Chiral XY chain with a biquadratic coupling in the potential 0.1(1 − cos 2x) + 0.1(1 − cos 3x)

An infinite classical chain has planar spins at angles xᵢ, and H = Σ [W(xᵢ₊₁ − xᵢ) + V(xᵢ)], with W(d) = 1 − cos(d − a) + 0.2(1 − cos 2d) and V(x) = 0.1(1 − cos 2x) + 0.1(1 − cos 3x). Bound the least energy per site, E₀, over all configurations and mean twists, for a = 30°, 55°, 80°, 115°, 140° and 175°.

Bounds are rounded outwards (lower ones down, upper ones up). Gaps come from the printed bounds.

Give the link from x to y the energy W(y − x) + (V(x) + V(y))/2 + u(y) − u(x). For any bounded u the last two terms telescope, so the cheapest link bounds E₀ from below. The symmetry (x, y) → (−y, −x) allows an odd u, so take u = Σ bₘ sin mx, with m = 1 to n. A linear program chooses the bₘ, and interval arithmetic on a refined grid, with a bound on the curvature between its points, proves each minimum. By periodicity only |y − x − a| ≤ π matters.

For a = 30°, the trial state, from a search of periodic ones, has every x = 0°. It gives E₀ ≤ 0.13398, while states with mean steps of 51.4° and 60° lie 268% and 341% higher (such comparisons use unrounded energies, and omit rivals with periods over 7 sites, which can lie closer or slightly lower). With u = 0 a cheapest link runs from about −7° to 7°, and changes sin x by 0.24, which a chain cannot do on average. Percentages are relative to the upper bound.

n | bₘ | lower bound | gap
0 | – | 0.0717 | 46%
1 | 0.28 | 0.1218 | 9.1%
2 | 0.21, 0.14 | 0.13394 | 0.030%

For a = 55°, the trial state has 11 relaxed values of x (not listed) and repeats 360° further on, a mean step of 32.7°. It gives E₀ ≤ 0.37568, while states with mean steps of 0° and 51.4° lie 14% and 14% higher. With u = 0 a cheapest link runs from about −14° to 14°, and changes sin x by 0.48.

n | bₘ | lower bound | gap
0 | – | 0.234 | 38%
1 | 0.12 | 0.2864 | 24%
2 | 0.028, 0.085 | 0.3141 | 16%
3 | 0.0627, 0.0815, 0.0409 | 0.3614 | 3.8%
5 | not listed | 0.36765 | 2.1%
8 | not listed | 0.37507 | 0.16%

For a = 80°, the trial state takes x = 21.3°, 119.1°, 180°, 240.9°, 338.7° and repeats 360° further on, a mean step of 72°. It gives E₀ ≤ 0.53223, while states with mean steps of 60° and 51.4° lie 0.21% and 2.4% higher. With u = 0 a cheapest link runs from about −21° to 21°, and changes sin x by 0.72.

n | bₘ | lower bound | gap
0 | – | 0.4712 | 11%
1 | 0.02 | 0.4851 | 8.9%
2 | 0.028, 0.027 | 0.52593 | 1.2%
3 | 0.0324, 0.0286, −0.0020 | 0.52788 | 0.82%
5 | not listed | 0.52989 | 0.44%
8 | not listed | 0.53190 | 0.062%

For a = 115°, the trial state takes x = 0°, 124.2°, 235.8° and repeats 360° further on, a mean step of 120°. It gives E₀ ≤ 0.39966, while states with mean steps of 144° and 154.3° lie 7.2% and 19% higher. With u = 0 a cheapest link runs from about −136° to 1°, and changes sin x by 0.71.

n | bₘ | lower bound | gap
0 | – | 0.3236 | 19%
1 | 0.046 | 0.3523 | 12%
2 | 0.003, −0.043 | 0.3631 | 9.1%
3 | −0.00223, −0.03016, 0.08007 | 0.39929 | 0.093%

For a = 140°, the trial state takes x = 0°, 160.7°, 326°, 472.9°, 607.1°, 754°, 919.3° and repeats 1080° further on, a mean step of 154.3°. It gives E₀ ≤ 0.28477, while states with mean steps of 144° and 180° lie 8.2% and 17% higher. With u = 0 a cheapest link runs from about −149° to 5°, and changes sin x by 0.60.

n | bₘ | lower bound | gap
0 | – | 0.182 | 36%
1 | 0.06 | 0.2094 | 26%
2 | 0, −0.09 | 0.2347 | 18%
3 | −0.014, −0.107, 0.031 | 0.27491 | 3.5%
5 | not listed | 0.28317 | 0.56%
8 | not listed | 0.28388 | 0.31%

For a = 175°, the trial state takes x = 0°, 180° and repeats 360° further on, a mean step of 180°. It gives E₀ ≤ 0.10381, while states with mean steps of 154.3° and 205.7° lie 206% and 277% higher. With u = 0 a cheapest link runs from about −174° to 2°, and changes sin x by 0.14.

n | bₘ | lower bound | gap
0 | – | 0.10108 | 2.6%
1 | 0.01 | 0.10180 | 1.9%
2 | 0, −0.04 | 0.10378 | 0.029%

The lower bounds took 7 s.